Four estimates tested against bounds for the Bose–Hubbard model on a square

The bonds ⟨ij⟩ are 1–2, 1–4, 2–3, 3–4. N bosons have H = −Σ t(bᵢ†bⱼ + bⱼ†bᵢ) + Σ U nᵢ(nᵢ − 1)/2. On which side of the lowest eigenvalue E₀ do the usual estimates from three moments of a state φ fall?
  (a) N = 5; t = 1; U = 12; φ is built from a configuration of lowest energy
  (b) N = 5; t = 2; U = 3; φ is spread over all configurations

Bounds are rounded outwards (lower ones down, upper ones up), while estimates and Ritz values are rounded to the nearest. Percentages come from the rounded numbers as printed.

(a) Use the symmetric wavefunction ψ of the N positions, labelled by the sites' occupations. A hop from a site with n bosons then carries a factor n. No off-diagonal element is positive, so by Perron–Frobenius some ground state is nonnegative and has every symmetry. Up to the site permutations (1 2 3 4) and (1 3), the amplitudes (with their weights) are ψ₁ on 5000 (4), ψ₂ on 4100 (40), ψ₃ on 4010 (20), ψ₄ on 3200 (80), ψ₅ on 3110 (160), ψ₆ on 3101 (80), ψ₇ on 3020 (40), ψ₈ on 2210 (240), ψ₉ on 2120 (120), ψ₁₀ on 2111 (240). The weight w counts the configurations that share an amplitude, times N!/Π nᵢ!. H is symmetric for the squared norm Σ wψ², and ⟨H⟩ = Σ wψ(Hψ)/Σ wψ². On the amplitudes, H acts as
  (Hψ)₁ = 120ψ₁ − 10ψ₂
  (Hψ)₂ = −ψ₁ + 72ψ₂ − ψ₃ − 4ψ₄ − 4ψ₆
  (Hψ)₃ = −2ψ₂ + 72ψ₃ − 8ψ₅
  (Hψ)₄ = −2ψ₂ + 45ψ₄ − 2ψ₅ − 3ψ₈
  (Hψ)₅ = −ψ₃ − ψ₄ + 36ψ₅ − ψ₆ − ψ₇ − 3ψ₈ − 3ψ₁₀
  (Hψ)₆ = −2ψ₂ − 2ψ₅ + 36ψ₆ − 6ψ₈
  (Hψ)₇ = −4ψ₅ + 48ψ₇ − 6ψ₉
  (Hψ)₈ = −ψ₄ − 2ψ₅ − 2ψ₆ + 23ψ₈ − 2ψ₉ − 2ψ₁₀
  (Hψ)₉ = −2ψ₇ − 4ψ₈ + 24ψ₉ − 4ψ₁₀
  (Hψ)₁₀ = −2ψ₅ − 2ψ₈ − 2ψ₉ + 8ψ₁₀

φ = (0, 0, 0, 0, 0, 0, 0, 0, 0, 1) has Hφ = (0, 0, 0, 0, −3, 0, 0, −2, −4, 8) and H²φ = (0, 0, 24, 12, −126, 18, 36, −48, −120, 82). Its means of H, H² and H³ are 1920/240, 19680/240, 298560/240, so its energy is η = 8, with variance σ² = 18 and third central moment κ = 300. In the span of φ and Hφ, the Ritz values are η + y ± √(y² + σ²) with y = κ/(2σ²), here 49/3 ± √(625/9 + 18) ≈ 6.982, 25.685, and φ's squared overlap with the lower state is p = [1 + y/√(y² + σ²)]/2 ≈ 0.946.

For any positive ψ, the lowest level is a weighted average of the entry-by-entry ratios Hψ/ψ, as the overlap of ψ with that nonnegative ground state shows. So the least ratio is a lower bound (Barta), while ⟨H⟩ is an upper bound. ψ = (1, 1, 2, 2, 8, 3, 4, 11, 17, 60) gives Hψ = (110, 49, 78, 39, 64, 24, 58, 75, 116, 408), with ratios of about 110, 49, 39, 19.5, 8, 8, 14.5, 6.82, 6.82, 6.8. The least gives E₀ ≥ 34/5 = 6.8, and ⟨H⟩ = (440 + 1960 + 3120 + 6240 + 81920 + 5760 + 9280 + 198000 + 236640 + 5875200)/(4 + 40 + 80 + 320 + 10240 + 720 + 640 + 29040 + 34680 + 864000) ≤ 6.8300.

Hence 6.8 ≤ E₀ ≤ 6.8300, a gap of 0.58% of the trial energy's depth below the best unsymmetrized configuration (at 12). Numerically (uncertified) E₀ ≈ 6.8234, so the lower bound has 78% of the slack.

Set against that enclosure, the estimates from φ (with the Ritz values and p unrounded) are
  Weinstein, η − σ: 3.757, below E₀
  Temple, η − σ²/(β − η) with the upper Ritz value for β: 6.982, above E₀
  Davidson, which multiplies the lower Ritz value's gain on η by 2 − p: 6.927, above E₀
  connected moments, η − σ⁴/κ: 6.920, above E₀
Temple's formula has returned the lower Ritz value, an upper bound: it needs a β that is at most the second level.

(b) Now
  (Hψ)₁ = 30ψ₁ − 20ψ₂
  (Hψ)₂ = −2ψ₁ + 18ψ₂ − 2ψ₃ − 8ψ₄ − 8ψ₆
  (Hψ)₃ = −4ψ₂ + 18ψ₃ − 16ψ₅
  (Hψ)₄ = −4ψ₂ + 6ψ₄ − 4ψ₅ − 6ψ₈
  (Hψ)₅ = −2ψ₃ − 2ψ₄ + 9ψ₅ − 2ψ₆ − 2ψ₇ − 6ψ₈ − 6ψ₁₀
  (Hψ)₆ = −4ψ₂ − 4ψ₅ + 9ψ₆ − 12ψ₈
  (Hψ)₇ = −8ψ₅ + 12ψ₇ − 12ψ₉
  (Hψ)₈ = −2ψ₄ − 4ψ₅ − 4ψ₆ + 4ψ₈ − 4ψ₉ − 4ψ₁₀
  (Hψ)₉ = −4ψ₇ − 8ψ₈ + 6ψ₉ − 8ψ₁₀
  (Hψ)₁₀ = −4ψ₅ − 4ψ₈ − 4ψ₉ − 5ψ₁₀

φ = (1, 1, 1, 1, 1, 1, 1, 1, 1, 1) has Hφ = (10, −2, −2, −8, −11, −11, −8, −14, −14, −17) and H²φ = (340, 100, 148, 88, 145, 121, 160, 172, 196, 241). Its means of H, H² and H³ are −12800/1024, 177280/1024, −2360000/1024, so η = −25/2, with σ² = 135/8 and κ = 1125/4. The Ritz values are −25/6 ± √(625/9 + 135/8) ≈ −13.457, 5.124, and p ≈ 0.948.

ψ = (7, 14, 18, 21, 32, 28, 30, 37, 42, 51) gives Hψ = (−70, −190, −244, −280, −434, −376, −400, −506, −572, −699), with ratios of about −10, −13.57, −13.56, −13.33, −13.56, −13.43, −13.33, −13.68, −13.62, −13.71. The least gives E₀ ≥ −233/17 ≥ −13.7059, and ⟨H⟩ = (−1960 − 106400 − 87840 − 470400 − 2222080 − 842240 − 480000 − 4493280 − 2882880 − 8555760)/(196 + 7840 + 6480 + 35280 + 163840 + 62720 + 36000 + 328560 + 211680 + 624240) ≤ −13.6391.

Hence −13.7059 ≤ E₀ ≤ −13.6391, a gap of 0.40% of the trial energy's depth below the best unsymmetrized configuration (at 3). Numerically E₀ ≈ −13.6398, so the lower bound has 99% of the slack.

Set against that enclosure, the estimates from φ (with the Ritz values and p unrounded) are
  Weinstein: −16.608, below E₀
  Temple: −13.457, above E₀
  Davidson: −13.507, above E₀
  connected moments: −13.513, above E₀